An electron around a charged core in a spherical shell with a Robin wall: local-energy bounds

In effective atomic units, H = −½∇² − 2/r acts in the 3D continuum region 1 < r < 3, with ψ = 0 at r = 1 and ∂ψ/∂r = 0.25ψ at r = 3. Bound E, the lowest level with ℓ = 1, from both sides. Levels are counted within that sector.

Bounds, including intermediate ones, are rounded outwards (lower ones down, upper ones up). Gaps and shortfalls come from the printed numbers.

Since −2/r ≥ −2, and the lowest level without it is at least 0.1064, E ≥ −1.894.

Put r = 1 + 2x and write the radial function as f(x)/r. On 0 < x < 1,
  Hf = [−(1 + 4x + 4x²)f″ − (8 + 32x)f]/(8 + 32x + 32x²).
The boundary conditions are f(0) = 0 and f′(1) = (7/6)f(1). If f > 0 inside, E lies between the extremes of the local energy e = Hf/f (Barta). For e to stay finite, f needs f″(0) = 0.

For f = a₀ + a₁x + a₂x² + a₃x³ that means a₀ = 0, a₂ = 0 and 7a₀ + a₁ − 5a₂ − 11a₃ = 0, so f = 11x + x³ = x(11 + x²). Then e = (−47 − 188x − 16x² − 16x³)/(44 + 176x + 180x² + 16x³ + 16x⁴), which is least at x = 0 and greatest at x = 1, so −47/44 ≤ E ≤ −89/144.

Degree 4 allows:
  f = x(7 − 4x² + 3x³) = 7x − 4x³ + 3x⁴,
  f′ = 7 − 12x² + 12x³,
  f″ = −24x + 36x²,
  (8 + 32x + 32x²)·Hf = −32x − 164x² − 16x³ − 40x⁴ − 96x⁵,
  e = (−8 − 41x − 4x² − 10x³ − 24x⁴)/(14 + 56x + 48x² − 26x³ − 8x⁴ + 24x⁵).
Expand both polynomials in x^j(1 − x)^(5 − j):
j | numerator | denominator | ratio
0 | −8 | 14 | −0.571
1 | −81 | 126 | −0.643
2 | −248 | 412 | −0.602
3 | −348 | 594 | −0.586
4 | −260 | 378 | −0.688
5 | −87 | 108 | −0.806
The denominators are positive, so f has no other zero and e is a weighted mean of the ratios. Rows 5 and 0 prove −0.806 ≤ E ≤ −0.571.

Degree 5 does better:
  f = x(13 − 6x² + 6x³ − x⁴) = 13x − 6x³ + 6x⁴ − x⁵,
  f′ = 13 − 18x² + 24x³ − 5x⁴,
  f″ = −36x + 72x² − 20x³,
  (8 + 32x + 32x²)·Hf = −68x − 344x² − 76x³ − 64x⁴ − 104x⁵ + 32x⁶,
  e = (−17 − 86x − 19x² − 16x³ − 26x⁴ + 8x⁵)/(26 + 104x + 92x² − 36x³ − 2x⁴ + 40x⁵ − 8x⁶).
Expand both polynomials in x^j(1 − x)^(6 − j):
j | numerator | denominator | ratio
0 | −17 | 26 | −0.6538
1 | −188 | 260 | −0.7231
2 | −704 | 1002 | −0.7026
3 | −1292 | 1892 | −0.6829
4 | −1303 | 1872 | −0.6960
5 | −700 | 972 | −0.7202
6 | −156 | 216 | −0.7222
Rows 1 and 0 prove −0.7231 ≤ E ≤ −0.6538.

The next level in the sector is Δ ≈ 2.43 higher. Polynomials fitted to flatten e about a numerical solution's energy, checked exactly, give:
degree | lower | upper | gap/Δ | seconds
5 | −0.726 | −0.692 | 0.014 | 0.007
7 | −0.7156 | −0.7075 | 0.0033 | 0.008
9 | −0.71215 | −0.71127 | 3.6e-4 | 0.01
11 | −0.711765 | −0.711679 | 3.5e-5 | 0.02
14 | −0.7117240 | −0.7117215 | 1.0e-6 | 0.02
17 | −0.711722821 | −0.711722753 | 2.8e-8 | 0.04

At E ≈ −0.7117 the eigenfunction's series begins x − 0.384x³ + 1.64x⁵, and f/13 begins x − 0.462x³ + 0.462x⁴ − 0.0769x⁵. The printed f of degree 5 has ⟨r⟩ ≈ 2.489, against 2.492 for the eigenfunction (both uncertified). Its bounds are 0.029 Δ apart, while its mean energy is only 1.1e-5 Δ above E (from unrounded values). The comparison bound falls short of the best upper bound by 0.49 Δ (potential's minimum).

Local-energy bounds on the lowest level at four values of ℓ:
ℓ | lower | upper
0 | −0.8926 | −0.8925
1 | −0.7118 | −0.7117
2 | −0.3646 | −0.3645
3 | 0.1301 | 0.1302
So E lies above the lowest level of ℓ = 0, and below every level of ℓ = 2 and 3.